Slowest relaxation of exchange of quanta between equally spaced levels

N particles react by
A + C ⇌ 2B, k = 8 forward, 6 back
A + D ⇌ B + C, k = 18 forward, 3 back
B + D ⇌ 2C, k = 9 forward, 2 back
at rates k·nn′/N, or k·n(n − 1)/N for like reactants. Bound the master equation's least nonzero decay rate Δ, over all compositions, as N → ∞.

All bounds are rounded outwards (lower ones down, upper ones up). The percentage width comes from the printed bounds.

Write dp/dt = −Hp/N. Detailed balance holds at A:B:C:D = 1:2:3:1, so H is similar to a sum of positive terms hᵢⱼ, one for each pair of particles. It conserves n(B) + 2n(C) + 3n(D). Two particles: H = [[8,−12], [−8,12]] on AC,BB; H = [[18,−3], [−18,3]] on AD,BC; H = [[9,−4], [−9,4]] on BD,CC; and H = 0 on any other pair. So a pair term has norm 21.

Upper bounds. The fractions obey a′ = −8ac − 18ad + 6b² + 3bc, b′ = 16ac + 18ad − 12b² − 3bc − 9bd + 2c², c′ = −8ac + 18ad + 6b² − 3bc + 18bd − 4c², d′ = −18ad + 3bc − 9bd + 2c². Near an equilibrium, linear observables are eigenfunctions up to an error of order 1/√N, so each nonzero eigenvalue x of the linearized dynamics is at least Δ. Among the species present, its matrix is minus the Jacobian. For absent species it is instead minus the rate matrix of one such particle in that background, which counts as lost when a reaction leaves two of them. A search for equilibria with low x gave these examples. By composition A:B:C:D,
1:0:0:0 has [[0,0,0,0], [0,0,0,0], [0,0,8,0], [0,0,0,18]], x²(x − 8)(x − 18) = 0, so Δ ≤ 8.
0:0:0:1 has [[18,0,0,0], [0,9,0,0], [0,0,0,0], [0,0,0,0]], x²(x − 9)(x − 18) = 0, so Δ ≤ 9.
1:8:48:64 has [[1536,−240,−16,18], [−1920,912,−184,54], [−768,−1104,416,−162], [1152,432,−216,90]]/121, x²(14641x² − 357434x + 1921680) = 0, so Δ ≤ 7.994.
1:2:3:1 has [[42,−33,2,18], [−66,66,−22,0], [6,−33,38,−54], [18,0,−18,36]]/7, x²(7x − 72)(7x − 110) = 0, so Δ ≤ 72/7.
1:4:12:8 has [[240,−84,−4,18], [−336,204,−52,18], [−48,−156,116,−90], [144,36,−60,54]]/25, x²(625x² − 15350x + 85536) = 0, so Δ ≤ 8.547.

Lower bounds. H² sums products of pair terms that coincide (≥ 0), share one particle (T) or are disjoint (R ≥ 0). If T + tR ≥ κH for n particles and some fixed t, averaging over the n-subsets of N particles gives T + tR(n − 3)/(N − 3) ≥ κH(N − 2)/(n − 2). For large N the left side is at most H², so Δ ≥ κ/(n − 2). For n = 3, κ is the least generalized eigenvalue away from the zero mode. On the classes of connected states on which H acts:
AAC,ABB: H = [[16,−12], [−16,12]], T = [[128,−96], [−128,96]], κ = 8
AAD,ABC,BBB: H = [[36,−3,0], [−36,11,−36], [0,−8,36]], T = [[648,−78,108], [−936,294,−972], [288,−216,864]], κ² − 42κ + 408 = 0, κ = 21 − √33
ABD,ACC,BBC: H = [[27,−4,−6], [−9,20,−12], [−18,−16,18]], T = [[378,−40,−96], [−90,256,−162], [−288,−216,258]], 7κ² − 191κ + 1294 = 0, κ = (191 − √249)/14
ACD,BBD,BCC: H = [[26,−12,−6], [−8,30,−4], [−18,−18,10]], T = [[342,−324,−42], [−216,594,−60], [−126,−270,102]], 19κ² − 570κ + 3699 = 0, κ = 9.494
ADD,BCD,CCC: H = [[36,−3,0], [−36,12,−12], [0,−9,12]], T = [[648,−81,36], [−972,180,−132], [324,−99,96]], κ² − 26κ + 117 = 0, κ = 13 − 2√13
BDD,CCD: H = [[18,−4], [−18,4]], T = [[162,−36], [−162,36]], κ = 9
So Δ ≥ 5.78.
For n = 4, t = 1, κ is the least generalized eigenvalue away from the zero mode. On the worst classes of connected states on which H acts:
AAAC,AABB: H = [[24,−12], [−24,12]], T + R = [[384,−192], [−384,192]], κ = 16
AABD,AACC,ABBC,BBBB: H = [[45,−4,−6,0], [−9,36,−12,0], [−36,−32,26,−72], [0,0,−8,72]], T + R = [[1404,−80,−252,432], [−180,1024,−450,864], [−1512,−1200,1326,−5616], [288,256,−624,4320]], 11κ³ − 1321κ² + 47960κ − 546960 = 0, κ = 25.80
AACD,ABBD,ABCC,BBBC: H = [[52,−12,−6,0], [−16,48,−4,−9], [−36,−18,26,−36], [0,−18,−16,45]], T + R = [[2036,−852,−294,324], [−1136,1878,−4,−504], [−1764,−18,1042,−1674], [864,−1008,−744,1854]], 147κ³ − 16590κ² + 597389κ − 6908146 = 0, κ = 26.23
AADD,ABCD,ACCC,BBBD,BBCC: H = [[72,−3,0,0,0], [−72,38,−12,−36,−12], [0,−9,36,0,−12], [0,−8,0,63,−4], [0,−18,−24,−27,28]], T + R = [[3888,−267,36,108,36], [−6408,1554,−444,−2592,−252], [648,−333,1056,648,−420], [576,−576,192,3294,−216], [1296,−378,−840,−1458,852]], κ = 21.89
ABDD,ACCD,BBCD,BCCC: H = [[54,−4,−6,0], [−18,38,−12,−9], [−36,−16,36,−12], [0,−18,−18,21]], T + R = [[2214,−220,−366,108], [−990,1120,−378,−198], [−2196,−504,1320,−384], [972,−396,−576,474]], 38κ³ − 3629κ² + 108421κ − 1001902 = 0, κ = 18.32
ACDD,BBDD,BCCD,CCCC: H = [[44,−12,−6,0], [−8,48,−4,0], [−36,−36,19,−24], [0,0,−9,24]], T + R = [[1332,−648,−204,144], [−432,1836,−168,96], [−1224,−1512,642,−720], [324,324,−270,480]], 14κ³ − 1213κ² + 32439κ − 252342 = 0, κ = 13.64
ADDD,BCDD,CCCD: H = [[54,−3,0], [−54,21,−12], [0,−18,12]], T + R = [[1944,−162,36], [−2916,522,−240], [972,−360,204]], κ² − 53κ + 558 = 0, κ = (53 − √577)/2
BDDD,CCDD: H = [[27,−4], [−27,4]], T + R = [[486,−72], [−486,72]], κ = 18
So Δ ≥ 6.82.

Lower bounds on Δ as n grows. Knabe's version uses only the n-particle gap ε and the pair term's norm, and the other columns are κ/(n − 2):
n | largest matrix | gap ε of H ≥ | Knabe (ε − 21)/(n − 2) | t = 0 | t = 1 | t = 100 | seconds
3 | 3 | 19.6 | none | 5.78 | 5.78 | 5.78 | 0.05
4 | 5 | 28 | 7/2 | 6.35 | 6.82 | 7.24 | 0.07
5 | 6 | 35.65 | 4.88 | 6.67 | 7.19 | 7.40 | 0.09
7 | 10 | 51.71 | 6.142 | 6.96 | 7.51 | 7.65 | 0.1
10 | 18 | 75.83 | 6.85 | 7.10 | 7.69 | 7.79 | 0.2
15 | 36 | 115.7 | 7.28 | 7.19 | 7.80 | 7.86 | 0.4
25 | 91 | 195.6 | 7.59 | 7.26 | 7.88 | 7.919 | 1

So 7.919 ≤ Δ ≤ 7.994, a width of 0.94% of the upper bound. A worst state (uncertified) at n = 25, t = 100 has mean composition 1:7:39:53%, against 0.8:6.6:39.7:52.9% for the best equilibrium above.